Exactly solvable pieces for the spin-3/2 Heisenberg model on a 1/3-depleted triangular lattice, J = (−1/3, 1/3, 3/4, 1)

Spins 3/2 sit on an infinite triangular lattice with 1/3 of its sites removed. Its 2D cell has eight sites (A, B1 to B3, C1 to C3, D), and D(−1,0) is D shifted by (−1,0) cells. Each cell's 15 bonds form four symmetry classes:
class 1, J₁ = −1/3: A–B1, A–B2, A–B3 (making three-arm stars)
class 2, J₂ = 1/3: B1–C1, B1–C3, B2–C2, B2–C3, B3–C1, B3–C2 (making hexagons)
class 3, J₃ = 3/4: A–C1, A–C2, A–C3 (making three-arm stars)
class 4, J₄ = 1: B1–D(−1,0), B2–D(0,−1), B3–D (making three-arm stars)
H = Σ J Sᵢ·Sⱼ counts each bond once, with ħ = 1. Bound the ground-state energy per site, e.

Decimal bounds are rounded outwards (lower ones down, upper ones up). Gaps and percentages come from the printed numbers.

Let cₖ be the mean of ⟨S·S⟩ over class k. The classes have 3/8, 3/4, 3/8 and 3/8 bonds per site, so e = −(1/8)c₁ + (1/4)c₂ + (9/32)c₃ + (3/8)c₄. An operator inequality on a small piece, averaged over its symmetry copies, constrains c₁, c₂, c₃ and c₄ in any state. Minimizing e under such constraints gives a lower bound. A piece's sites are numbered as listed, and a sum of spins shares its letter with its quantum number.

Single bonds allow −15/4 ≤ c₁, c₂, c₃, c₄ ≤ 9/4, so e ≥ −471/128, with the optimum c = (9/4, −15/4, −15/4, −15/4).

Stars.
(a) On the three-arm star {A, C1, C2, C3}, K = S₂+S₃+S₄ and T = S₁+K give S₁·K = (1/2)T(T+1) − (1/2)K(K+1) − 15/8, with minimum −33/4 at (K, T) = (9/2, 3) (next −27/4 at (7/2, 2), then −21/4 at (5/2, 1)). Its three bonds of class 3 give 3c₃ ≥ −33/4, which the last optimum's −45/4 violates.
(b) The three-arm star {D, B3, B1(1,0), B2(0,1)} has the levels of (a). Its three bonds of class 4 give 3c₄ ≥ −33/4, which the last optimum's −45/4 violates.
(c) The three-arm star {B1, C1, C3, D(−1,0)} has the levels of (a). Its bonds 1–2, 1–3 (class 2) and 1–4 (class 4) give 2c₂ + c₄ ≥ −33/4, which the last optimum's −45/4 violates.
By c₁ ≤ 9/4, (a), (b) and (c), e = (1/8)(−c₁) + (3/32)(3c₃) + (1/12)(3c₄) + (1/8)(2c₂ + c₄) ≥ −9/32 − 99/128 − 11/16 − 33/32 = −355/128, now at c = (9/4, −11/4, −11/4, −11/4).

Simplices gain nothing, as c = (9/4, −11/4, −11/4, −11/4) still satisfies the one inequality kept for these pieces: c₁ + c₂ + c₃ ≥ −21/4, from equal weights on the triangle {A, B3, C1}.

Complete multipartite pieces.
(d) On the square {A, B1, C1, C3} (opposite corners first), K = S₁+S₂, L = S₃+S₄ and T = K+L give K·L = (1/2)T(T+1) − (1/2)L(L+1) − (1/2)K(K+1), with minimum −12 at (K, L, T) = (3, 3, 0) (next −11 at (3, 3, 1)). Its bonds 2–3, 2–4 (class 2) and 1–3, 1–4 (class 3) give 2c₂ + 2c₃ ≥ −12, which the last optimum's −11 satisfies.
They gain nothing, as c = (9/4, −11/4, −11/4, −11/4) still satisfies both inequalities kept for these pieces. The other is 2c₁ + 2c₂ ≥ −12, from equal weights on the square {A, C1, B1, B3} (opposite corners first).

Pieces with weighted inner bonds gain nothing, as c = (9/4, −11/4, −11/4, −11/4) still satisfies all 113 inequalities kept for these pieces, which aren't listed here.

Trial states give upper bounds.
Put C1, C2, C3 and D down and A, B1, B2 and B3 up in every cell. Then 0 of 3, 6 of 6, 3 of 3 and 3 of 3 bonds are antiparallel, so c = (9/4, −9/4, −9/4, −9/4) and e ≤ −297/128 < −2.3203.
On each antiparallel bond, with i up and j down, now apply exp(−2iθ SˣᵢSʸⱼ), and write s = sin θ, u = cos θ. These gates commute, and a partner of spin S shortens a site's mean spin by u^(2S). Summing 2S over a site's partners gives m = 9. With g = uᵐ⁻¹, a gated bond's ⟨S·S⟩ is multiplied by gᵢgⱼ + s(gᵢ + gⱼ), and any other's by u^(2S) for each partner that its ends don't share:
  c₁ = (9/4)u⁶
  c₂ = −(9/4)u¹⁶ − (9/2)su⁸
  c₃ = −(9/4)u¹⁶ − (9/2)su⁸
  c₄ = −(9/4)u¹⁶ − (9/2)su⁸
At s = 0.11, c ≈ (2.1693, −2.5127, −2.5127, −2.5127) and e ≤ −2.5482.
Or isolate the three-arm star {A, C1, C2, C3} and the three-arm star {D(−1,0), B1, B3(−1,0), B2(−1,1)}, repeated in every cell. Rotation-averaged ground states make all other bonds vanish. On {A, C1, C2, C3}, K = S₂+S₃+S₄ and T = S₁+K give (3/4)S₁·K = (3/8)T(T+1) − (3/8)K(K+1) − 45/32, with minimum −99/16 at (K, T) = (9/2, 3). On {D(−1,0), B1, B3(−1,0), B2(−1,1)}, the levels are those of (a). So e ≤ (−99/16 − 33/4)/8 = −231/128 < −1.8046.

Each row keeps the pieces above it, except in the last column. Gaps run from the exact fractions above to the −2.5482 of the gated state, relative to its magnitude.
pieces added | inequalities kept for these pieces (the strongest for each left side) | e ≥ | gap | e ≥ from these and single bonds
single bonds | 8 | −3.6797 | 44% | −3.6797
stars | 18 | −2.7735 | 8.8% | −2.7735
simplices | 1 | −2.7735 | 8.8% | −3.6797
complete multipartite pieces | 2 | −2.7735 | 8.8% | −3.3047
pieces with weighted inner bonds | 113 | −2.7735 | 8.8% | −3.1024
The last column also rests on:
  5c₁ + 6c₂ + 15c₃ ≥ −48, from weights 5 (1–2, 1–3, 1–4, 1–5) and 3 (3–4, 3–5) on the 5-site piece {A, C2, B1, C1, C3}
  5c₁ + 10c₂ + 6c₃ + 5c₄ ≥ −48, from weights 5 (1–2, 1–3, 1–4, 1–5) and 3 (3–4, 3–5) on the 5-site piece {B1, D(−1,0), A, C1, C3}
  for complete multipartite pieces, e = (1/8)(−c₁) + (1/32)c₃ + (3/8)c₄ + (1/8)(2c₂ + 2c₃) ≥ −9/32 − 15/128 − 45/32 − 3/2 = −423/128
  for pieces with weighted inner bonds, e = (83/304)(−c₁) + (173/608)c₄ + (7/608)(5c₁ + 6c₂ + 15c₃) + (11/608)(5c₁ + 10c₂ + 6c₃ + 5c₄) ≥ −747/1216 − 2595/2432 − 21/38 − 33/38 = −7545/2432
Of the inequalities kept in all rows together, 126 aren't printed above, as no bound in the table needs them.

So −2.7735 ≤ e ≤ −2.5482. The gated state leaves slack 0.0807 in c₁ ≤ 9/4, 0.7119 in (a), 0.7119 in (b) and 0.7119 in (c). Multiplied by 1/8, 3/32, 1/12 and 1/8, that is 4%, 30%, 26% and 39% of the gap of 0.2253 (99% in all, owing to rounding). With e ≤ −2.5482, single bonds and the lettered inequalities force c₁ ≥ 0.448; −3.201 ≤ c₂ ≤ −1.849; −2.750 ≤ c₃ ≤ −1.949; −2.750 ≤ c₄ ≤ −1.849.